Anticommutation bounds for Ising bonds with mixed axes on a bow tie

With Pauli matrices X, Y, Z on 5 sites, H is the sum of
−XᵢXⱼ on i–j = 2–3, 4–5
−ZᵢZⱼ on i–j = 1–4, 1–5
−YᵢYⱼ on i–j = 1–2, 1–3
Bound its lowest eigenvalue E₀.

Bounds, including those on the stars' eigenvalues, are rounded outwards (lower ones down, upper ones up). Percentages come from the printed bounds.

The 6 terms alone give E₀ ≥ −6×1 = −6. If strings P anticommute in pairs, (Σ cP)² = Σ c². Split H into such groups, and add up their minima:
  −X₂X₃ − Y₁Y₂ ≥ −√2
  −X₄X₅ − Z₁Z₅ ≥ −√2
  −Z₁Z₄ − Y₁Y₃ ≥ −√2
So E₀ ≥ −3×√2 ≥ −4.243.

Or split H into stars, each with half of each of one site's bonds. Their lowest eigenvalues are at least −1.415 for {1} and −0.708 for {2,3,4,5}, so E₀ ≥ −4.247.

From above, take a stabilizer state with X₄X₅ = Y₁Y₂ = Y₁Y₃ = +1. The other 3 terms average 0, as each anticommutes with one of these (X₂X₃ with Y₁Y₂, Z₁Z₄ with X₄X₅, Z₁Z₅ with X₄X₅). So E₀ ≤ −3×1 = −3.

Diagonalization certifies −4.00001 ≤ E₀ ≤ −3.99999. Relative to that upper bound, the groups are 6.1% off, the stars 6.2% and the stabilizer state 25%. A moment bound minimizes ⟨H⟩ requiring only ⟨O†O⟩ ≥ 0, for O in the span of 1 and:
  the 15 single Paulis (8 moments after symmetry): no gain over −6
  the 6 terms, knowing only which anticommute (Lovász): E₀ ≥ −4.243, 6.1% off
  the terms, with their true products (9 moments): E₀ ≥ −4.243, 6.1% off
  + all strings on a site or bond (25 moments): E₀ ≥ −4.243, 6.1% off
  + products of touching terms (25 moments): E₀ ≥ −4.00001, <0.001% off
  + products of any two terms (25 moments): E₀ ≥ −4.00001, <0.001% off

Uncertified means of each type of term:
term | Lovász | last relaxation | a ground state
XX | 0.707 | 0.667 | 0.667
ZZ | 0.707 | 0.667 | 0.667
YY | 0.707 | 0.667 | 0.667